A quantum dot of 23 unit cubes in two layers

Layer 1:
A B C D E
F G H I J
K L M N ·

Layer 2:
· O P Q R
S T U · V
W · · · ·

Layers are stacked along z, with x to the right and y up the page. Bound the lowest eigenvalue λ of the continuum −∇² in the union of A to W, with ψ = 0 on its surface. Is the seven-point finite-difference eigenvalue a bound here?

Bounds are rounded outwards (lower ones down, upper ones up). Gaps come from the printed bounds.

Enlarging the dot lowers λ, so the enclosing 5×3×2 box gives λ ≥ π²(1/25 + 1/9 + 1/4) ≥ 3.958. The ball of the same volume 23, with a radius just under 1.7642, lies lower too (Faber–Krahn), so λ ≥ π²/1.7642² ≥ 3.171. Along a wall-to-wall chord of length ℓ, the kinetic energy is at least π²/ℓ² per unit probability. Summed over the axis-parallel chords through a point, 1/ℓ² is 1/25 + 1/9 + 1/4 = 361/900 in B, C, D, F, G and H; 1/16 + 1/9 + 1/4 = 61/144 in K; 1/25 + 1/4 + 1/4 = 27/50 in E and J; 1/16 + 1/4 + 1/4 = 9/16 in O, P and R; 1/9 + 1/4 + 1/4 = 11/18 in S, T and U; 1/25 + 1/9 + 1 = 259/225 in A and I; and no less in L, M, N, Q, V and W. So λ ≥ 361π²/900 ≥ 3.958.

A plane section, which costs at least its own lowest level (certified separately), can replace two of the chords. Each cube then pays for its section and for the chord normal to it.

normal | sections and their lower bounds | a cheapest cube | λ ≥
x | AFKSW, BGLOT, CHMPU 4.69; EJRV 4.93; DINQ 9.35 | A: 4.69 + π²/25 | 5.08
y | ABCDEOPQR 3.05; FGHIJSTUV 3.49; KLMNW 9.31 | A: 3.05 + π²/9 | 4.14
z | ABCDEFGHIJKLMN 1.60; OPQRSTUVW 4.47 | B: 1.60 + π²/4 | 4.06

The inscribed 2×2×2 box BCGHOPTU gives λ ≤ 3π²/4 ≤ 7.403. A better trial state mixes the normalized ground states of four boxes, each extended by zero: u₁ on BCGHOPTU (2×2×2, level 7.403), u₂ on ABCDFGHIKLMN (4×3×1, level 11.59), u₃ on BCDEOPQR (4×1×2, level 12.96) and u₄ on FGHSTU (3×1×2, level 13.44). Where they overlap, (∫uᵢuⱼ, ∫∇uᵢ·∇uⱼ) is (0.412, 1.73) for u₁u₂; (0.360, 2.00) for u₁u₃; (0.486, 2.94) for u₁u₄; (0.162, 0.620) for u₂u₃; (0.383, 1.61) for u₂u₄. These are rounded to the safe side, and ψ = 10u₁ + 3u₂ + u₃ + u₄ has ∫ψ² ≥ 155.91 and ∫|∇ψ|² ≤ 1086.99, so λ ≤ 6.972.

Hersch's method gives each shared face its own number p, and adds p∫ψ² over that face to the energy on one side and −p∫ψ² on the other, which changes nothing in total. Each cube then separates into intervals with these Robin coefficients at their ends (∞ at walls), and λ is at least the lowest cube's level. The table gives each interval's two coefficients and its ground state, with rounded constants and coordinates measured within the cube, and adds up the exact levels, each rounded down.

cube | x ends: ground state | y | z | level ≥
A | (∞, −1.9): sinh(1.80x) | (−1.2, ∞): sinh(0.790(1−y)) | (∞, ∞): sin(πz) | −3.24 − 0.63 + 9.86 = 5.99
B | (1.9, 0.1): sin(1.12x + 0.53) | (−0.4, ∞): sin(1.26(1−y)) | (∞, 0.3): sin(1.74z) | 1.26 + 1.59 + 3.03 = 5.88
C | (−0.1, 1.3): cos(0.868x + 0.11) | (0, ∞): cos(πy/2) | (∞, 0.1): sin(1.63z) | 0.75 + 2.46 + 2.66 = 5.87
D | (−1.3, 1.5): sinh(1.28(1−x) + 1.3) | (0.6, ∞): sin(1.88(1−y)) | (∞, 0.9): sin(1.99z) | −1.66 + 3.53 + 3.97 = 5.84
E | (−1.5, ∞): sinh(1.29(1−x)) | (0.6, ∞): sin(1.88(1−y)) | (∞, 0.9): sin(1.99z) | −1.66 + 3.53 + 3.97 = 5.84
F | (∞, −0.9): sin(0.542x) | (1.2, 1.2): cos(1.41y − 0.71) | (∞, 0.7): sin(1.92z) | 0.29 + 1.98 + 3.68 = 5.95
G | (0.9, 0.2): cos(0.959x − 0.75) | (2.1, 0.4): sin(1.31y + 0.56) | (∞, 0.4): sin(1.79z) | 0.91 + 1.71 + 3.20 = 5.82
H | (−0.2, 2): sin(0.925(1−x) + 0.43) | (2.2, 0): cos(1.11(1−y)) | (∞, 0.7): sin(1.92z) | 0.85 + 1.22 + 3.68 = 5.75
I | (−2, 1): cosh(2.02(1−x) + 0.54) | (1.6, −0.6): sin(0.173y + 0.11) | (∞, ∞): sin(πz) | −4.10 + 0.02 + 9.86 = 5.78
J | (−1, ∞): (1−x) | (∞, −0.6): sin(1.05y) | (∞, 1.7): sin(2.22z) | 1.10 + 4.94 = 6.04
K | (∞, 0): sin(πx/2) | (∞, −1.2): sinh(0.790y) | (∞, 0.9): sin(1.99z) | 2.46 − 0.63 + 3.97 = 5.80
L | (0, 0.1): cos(0.311x) | (∞, −2.1): sinh(2.03y) | (∞, ∞): sin(πz) | 0.09 − 4.12 + 9.86 = 5.83
M | (−0.1, 1.6): sin(0.935(1−x) + 0.53) | (∞, −2.2): sinh(2.14y) | (∞, ∞): sin(πz) | 0.87 − 4.58 + 9.86 = 6.15
N | (−1.6, ∞): sinh(1.43(1−x)) | (∞, −1.6): sinh(1.43y) | (∞, ∞): sin(πz) | −2.04 − 2.04 + 9.86 = 5.78
O | (∞, 0.2): sin(1.69x) | (−0.6, ∞): sin(1.05(1−y)) | (−0.3, ∞): sin(1.35(1−z)) | 2.85 + 1.10 + 1.82 = 5.77
P | (−0.2, 2): sin(0.925(1−x) + 0.43) | (0.1, ∞): sin(1.63(1−y)) | (−0.1, ∞): sin(1.50(1−z)) | 0.85 + 2.66 + 2.26 = 5.77
Q | (−2, 0.7): cosh(2.03(1−x) + 0.36) | (∞, ∞): sin(πy) | (−0.9, ∞): sin(0.542(1−z)) | −4.14 + 9.86 + 0.29 = 6.01
R | (−0.7, ∞): sin(0.921(1−x)) | (1.5, ∞): sin(2.17(1−y)) | (−0.9, ∞): sin(0.542(1−z)) | 0.84 + 4.72 + 0.29 = 5.85
S | (∞, −1.1): sinh(0.553x) | (2.1, ∞): sin(2.31(1−y)) | (−0.7, ∞): sin(0.921(1−z)) | −0.31 + 5.33 + 0.84 = 5.86
T | (1.1, −0.1): cos(0.812x − 0.93) | (∞, 0.6): sin(1.88y) | (−0.4, ∞): sin(1.26(1−z)) | 0.65 + 3.53 + 1.59 = 5.77
U | (0.1, ∞): sin(1.63(1−x)) | (∞, −0.1): sin(1.50y) | (−0.7, ∞): sin(0.921(1−z)) | 2.66 + 2.26 + 0.84 = 5.76
V | (∞, ∞): sin(πx) | (∞, −1.5): sinh(1.29y) | (−1.7, ∞): sinh(1.55(1−z)) | 9.86 − 1.66 − 2.42 = 5.78
W | (∞, ∞): sin(πx) | (∞, −2.1): sinh(2.03y) | (−0.9, ∞): sin(0.542(1−z)) | 9.86 − 4.12 + 0.29 = 6.03

Hence λ ≥ 5.75, set by H, which beats the planes' 5.08. Subdividing tightens this. Each row below uses the optimal p on its grid for the lower bound, and Rayleigh–Ritz with piecewise triquadratic functions for the upper one. Graded parts grow as 1:3:5 from both ends.

parts per side | numbers p | functions | lower | upper | gap/upper | time
1 | 38 | 79 | 5.83 | 6.45 | 9.6% | 20 ms
2 equal | 428 | 1015 | 6.00 | 6.33 | 5.2% | 0.1 s
4 equal | 3920 | 9871 | 6.13 | 6.30 | 2.7% | 1.6 s
4 graded | 3920 | 9871 | 6.17 | 6.29 | 1.9% | 1.2 s
6 graded | 13788 | 35399 | 6.222 | 6.277 | 0.88% | 11 s

On a box, the seven-point Laplacian always underestimates λ. On this region it gives, in floating point:

spacing | inner points | eigenvalue | verdict
1/2 | 79 | 6.402 | too high
1/3 | 371 | 6.414 | too high
1/4 | 1015 | 6.393 | too high
1/6 | 3911 | 6.357 | too high
1/8 | 9871 | 6.336 | too high

So it is not a lower bound here.